At which order in the interaction does each density-matrix bound fail? The phosphinomethyl anion (H₂CPH₂⁻), (6e, 6o)

The model geometry is C1, with these bond lengths in Å: C–P 1.74; C–H1 1.09; C–H2 1.10; P–H3 1.45; P–H4 1.49. Angles: H1–C–P 113°, H2–C–P 122°, H3–P–C 105°, H4–P–C 113°. Dihedrals: H1–C–P–H3 −160°, H2–C–P–H3 58°, H4–P–C–H1 106°. H is the Coulomb Hamiltonian of 6 electrons in the 6 active orbitals of a singlet CASSCF/cc-pVDZ solution, with 10 inner orbitals kept full. The orbitals listed are the canonical Hartree–Fock orbitals of this H. This finite model is defined by its integrals in double precision, and its lower bounds say nothing about the continuum.

Orbitals (main atomic weights):
1: σ(C–H1, P–H3); P 3p 23%, H1 1s 22%, C 2p 21%
2: σ(C–H, P–H); H1 1s 24%, P 3p 21%, C 2p 20%
3: σ(P–H); H4 1s 37%, P 3p 30%, H3 1s 26%
4: σ*(P–H4); H4 1s 34%, P 3p 32%, P 3s 13%
5: σ*(P–H3); P 3p 43%, H3 1s 31%
6: σ*(C–H1); H1 1s 45%, C 2p 30%

The determinant Φ with occupations |222000⟩ lies at −380.8394 hartree. E is H's lowest singlet eigenvalue, in millihartree (mEh) from there, and −E will be called the correlation energy. Now let F be Φ's Fock operator and H(λ) = F + λ(H − F), with integrals again in double precision. E(λ) is its lowest singlet eigenvalue minus ⟨Φ|H(λ)|Φ⟩. How do the lower bounds on E(λ)/λ² depend on λ?

Energy bounds are rounded outwards (lower ones down, upper ones up). The gaps and percentages that follow come from the printed numbers, and are rounded up where marked ≤.

⟨H⟩ is linear in the one- and two-electron density matrices (the moments), so its minimum under conditions that every state obeys is a lower bound, here certified in interval arithmetic. The minimizing moments are called the optimum. With annihilators a, occupations n = a†a and their total N, ⟨B†B⟩ ≥ 0 for any linear combination B of monomials aa (D), a†a† (Q) or a†a (G). For aaa (T1) or a†aa (T2), the three-electron terms cancel in ⟨B†B + BB†⟩ ≥ 0. The moments are spin-invariant, and obey the sum rules ⟨X(N − 6)⟩ = ⟨XS_z⟩ = 0 for X = 1 or a†a.

The orbital energies are −416, −315, −227, 744, 760, 970 mEh. As λ → 0, E/λ² tends to the MP2 energy. In it, moving electrons i,j → a,b gives −c(x² + y² − xy)/Δ, with the repulsion integrals x = (i,a|j,b) and y = (i,b|j,a), the rise Δ in orbital energies, and c = 1, 2 or 4 orderings of the indices. The largest terms are:
1,2 → 6,6: (1,6|2,6) = 71, so −2×71²/2671 = −3.8
3,3 → 4,4: (3,4|3,4) = 82, so −82²/1942 = −3.5
2,3 → 4,5: (2,4|3,5) = −40 and (2,5|3,4) = −35, so −4×(40² + 35² − 40×35)/2046 = −2.8
3,3 → 5,5: (3,5|3,5) = 72, so −72²/1974 = −2.6
1,1 → 6,6: (1,6|1,6) = 79, so −79²/2772 = −2.3
2,2 → 6,6: (2,6|2,6) = 76, so −76²/2570 = −2.2
1,3 → 4,5: (1,4|3,5) = 33 and (1,5|3,4) = 24, so −4×(33² + 24² − 33×24)/2147 = −1.6
From unrounded integrals, all terms add up to −28.85 (uncertified).

Bounds on E/λ², from above by the numerically exact full-CI state Ψ, with each gap as a share of that correlation energy. Pauli caps each spin orbital at one electron, and – was not solved.
λ | weight of Φ | upper | D+Pauli | DQ | DG | DQG | DQG+T1 | DQG+T1+T2
1/32 | 0.99999 | −29.1706 | −34867 (119428%) | −69.7 (139%) | −29.785 (2.1%) | −29.603 (1.5%) | −29.1842 (0.047%) | –
1/16 | 0.99995 | −29.4997 | −17482 (59162%) | −69.8 (137%) | −30.125 (2.1%) | −29.938 (1.5%) | −29.5132 (0.046%) | –
1/8 | 0.9998 | −30.1803 | −8789 (29022%) | −70.0 (132%) | −30.827 (2.1%) | −30.630 (1.5%) | −30.1936 (0.044%) | −30.1804 (≤ 0.00034%)
1/4 | 0.9990 | −31.6381 | −4444 (13946%) | −70.4 (123%) | −32.334 (2.2%) | −32.113 (1.5%) | −31.6515 (0.042%) | −31.6382 (≤ 0.00032%)
1/2 | 0.9953 | −35.0079 | −2272 (6390%) | −71.2 (103%) | −35.827 (2.3%) | −35.542 (1.5%) | −35.0249 (0.049%) | −35.0081 (≤ 0.00058%)
1 | 0.970 | −44.3413 | −1194 (2593%) | −73.4 (66%) | −45.534 (2.7%) | −45.047 (1.6%) | −44.3894 (0.11%) | −44.3428 (0.0034%)
2 | 0.633 | −87.1781 | −801 (819%) | −411 (371%) | −90.26 (3.5%) | −88.992 (2.1%) | −87.501 (0.37%) | −87.2441 (0.076%)
−1/2 | 0.9977 | −24.5095 | −2498 (10092%) | −78.4 (220%) | −25.015 (2.1%) | −24.866 (1.5%) | −24.5286 (0.078%) | −24.5097 (≤ 0.00082%)
−1 | 0.993 | −21.2977 | −1384 (6398%) | −111.9 (425%) | −21.760 (2.2%) | −21.607 (1.5%) | −21.3272 (0.14%) | −21.2981 (0.0019%)
seconds at λ = 1 | – | – | 0.07 | 0.09 | 0.2 | 0.2 | 0.4 | 2.0

If a gap in E goes as λᵖ, then doubling λ multiplies the gap in E/λ² by 2ᵖ⁻².
conditions | λ | p
D+Pauli | 1/32 to 1/16 | 2 + log₂(17452.5003/34837.8294) = 1.0
DQ | 1/32 to 1/16 | 2 + log₂(40.3003/40.5294) = 2.0
DG | 1/32 to 1/16 | 2 + log₂(0.6253/0.6144) = 2.0
DQG | 1/32 to 1/16 | 2 + log₂(0.4383/0.4324) = 2.0
DQG+T1 | 1/32 to 1/16 | 2 + log₂(0.0135/0.0136) = 2.0
To judge by these couplings: D+Pauli fails already at first order; DQ, DG, DQG and DQG+T1 get the second-order (MP2) term wrong; DQG+T1+T2 is too tight to measure.

An eigenvalue is the least value of a condition's mean square over B with coefficients of norm 1. These are uncertified, like the moments below (– if above −10⁻⁵).
λ | 1/8 | 1/4 | 1/2 | 1 | 2 | −1/2 | −1
G at the DQ optimum | −0.0031 | −0.013 | −0.050 | −0.20 | −2.0 | −0.033 | −0.17
T1 at the DQG optimum | −0.00001 | −0.00005 | −0.00023 | −0.0015 | −0.033 | −0.00013 | −0.00092
T2 at the DQG optimum | −0.00002 | −0.00008 | −0.00038 | −0.0025 | −0.053 | −0.00046 | −0.0023

At λ = 1/4, the DQ optimum violates G, for example on orbitals 1 [σ(C–H1, P–H3)] and 2 [σ(C–H, P–H)]. Take B₁ = a†₂↑a₁↓ and B₂ = a†₁↑a₂↓.
rounded mean of | Ψ | DQ
B₁†B₁ = n₁↓(1−n₂↑) = n₁↓ − n₁↓n₂↑ | 0.0002 | −0.0001
B₂†B₂ = (1−n₁↑)n₂↓ = n₂↓ − n₁↑n₂↓ | 0.0002 | −0.0001
B₁†B₂ = a†₁↓a₂↑a†₁↑a₂↓ = −a†₁↑a†₁↓a₂↓a₂↑ | −0.0001 | −0.0005
The last column's −0.0001 for B₁ is already impossible, and the cross term makes it worse. For B = B₁ + B₂, ⟨B†B⟩ = −0.0001 − 0.0001 − 2×0.0005 = −0.0012, against 0.0002 in Ψ.

At λ = 1/4, the DQG optimum violates T1, for example on orbitals 1 [σ(C–H1, P–H3)], 2 [σ(C–H, P–H)], 3 [σ(P–H)], 5 [σ*(P–H3)] and 6 [σ*(C–H1)]. Take B₁ = a₅↑a₃↑a₂↑ and B₂ = a₆↑a₂↑a₁↑ (braces are anticommutators).
rounded mean of | Ψ | DQG
{B₁†, B₁} = n₂↑n₃↑n₅↑ + (1−n₂↑)(1−n₃↑)(1−n₅↑) = 1 − n₂↑ − n₃↑ − n₅↑ + n₂↑n₃↑ + n₂↑n₅↑ + n₃↑n₅↑ | 0.000067 | 0.000068
{B₂†, B₂} = n₁↑n₂↑n₆↑ + (1−n₁↑)(1−n₂↑)(1−n₆↑) | 0.000011 | −0.000002
{B₁†, B₂} = −[n₂↑ + (1−n₂↑)]a†₃↑a†₅↑a₆↑a₁↑ = −a†₃↑a†₅↑a₆↑a₁↑ | −0.000025 | −0.000023
The last column's −0.000002 for B₂ is already impossible, and the cross term makes it worse. For B = B₁ + 2B₂, ⟨B†B + BB†⟩ = 0.000068 − 4×0.000002 − 4×0.000023 = −0.000032, against 0.000011 in Ψ.

At λ = 1/4, the DQG optimum violates T2, for example on orbitals 1 [σ(C–H1, P–H3)], 2 [σ(C–H, P–H)] and 3 [σ(P–H)]. Take B₁ = a†₁↓a₂↑a₁↑ and B₂ = a†₃↓a₃↑a₂↑.
rounded mean of | Ψ | DQG
{B₁†, B₁} = n₁↑(1−n₁↓)n₂↑ + (1−n₁↑)n₁↓(1−n₂↑) = n₁↓ − n₁↑n₁↓ + n₁↑n₂↑ − n₁↓n₂↑ | 0.000059 | 0.000044
{B₂†, B₂} = n₂↑n₃↑(1−n₃↓) + (1−n₂↑)(1−n₃↑)n₃↓ | 0.000060 | 0.000036
{B₁†, B₂} = −[n₂↑ + (1−n₂↑)]a†₁↑a†₃↓a₃↑a₁↓ = −a†₁↑a†₃↓a₃↑a₁↓ | 0.000056 | 0.000046
In the last column the cross term's size exceeds the Cauchy–Schwarz limit √(0.000044×0.000036) = 0.000040. For B = B₁ − B₂, ⟨B†B + BB†⟩ = 0.000044 + 0.000036 − 2×0.000046 = −0.000012, against 0.000007 in Ψ.

At λ = 2, the DQ optimum violates G, for example on orbitals 2 [σ(C–H, P–H)], 5 [σ*(P–H3)] and 6 [σ*(C–H1)]. Take B₁ = a†₂↑a₅↓ and B₂ = a†₆↑a₅↓.
rounded mean of | Ψ | DQ
B₁†B₁ = (1−n₂↑)n₅↓ = n₅↓ − n₂↑n₅↓ | 0.042 | 0.059
B₂†B₂ = n₅↓(1−n₆↑) = n₅↓ − n₅↓n₆↑ | 0.123 | −0.005
B₁†B₂ = −n₅↓a†₆↑a₂↑ | 0.000 | 0.423
The last column's −0.005 for B₂ is already impossible, and the cross term makes it worse. For B = B₁ − B₂, ⟨B†B⟩ = 0.059 − 0.005 − 2×0.423 = −0.792, against 0.165 in Ψ.

At λ = −1, the DG optimum violates Q, for example on orbitals 3 [σ(P–H)], 4 [σ*(P–H4)] and 5 [σ*(P–H3)]. Take B₁ = a†₅↑a†₅↓, B₂ = a†₄↑a†₄↓ and B₃ = a†₃↑a†₃↓.
rounded mean of | Ψ | DG
B₁†B₁ = (1−n₅↑)(1−n₅↓) = 1 − n₅↑ − n₅↓ + n₅↑n₅↓ | 0.99694 | 0.99711
B₂†B₂ = (1−n₄↑)(1−n₄↓) = 1 − n₄↑ − n₄↓ + n₄↑n₄↓ | 0.99660 | 0.99691
B₃†B₃ = (1−n₃↑)(1−n₃↓) = 1 − n₃↑ − n₃↓ + n₃↑n₃↓ | 0.00184 | 0.00160
B₁†B₂ = a₅↓a₅↑a†₄↑a†₄↓ = a†₄↑a†₄↓a₅↓a₅↑ | 0.00104 | 0.00095
B₁†B₃ = a₅↓a₅↑a†₃↑a†₃↓ = a†₃↑a†₃↓a₅↓a₅↑ | 0.02766 | 0.03126
B₂†B₃ = a₄↓a₄↑a†₃↑a†₃↓ = a†₃↑a†₃↓a₄↓a₄↑ | 0.03108 | 0.02936
For B = B₁ + B₂ − 27B₃, the last column gives ⟨B†B⟩ = 0.99711 + 0.99691 + 729×0.00160 + 2×0.00095 − 54×0.03126 − 54×0.02936 = −0.11116, against 0.16502 in Ψ.

The DQ gap is 24 times the DG gap with repulsion (λ = 1), and 196 times it with attraction (λ = −1).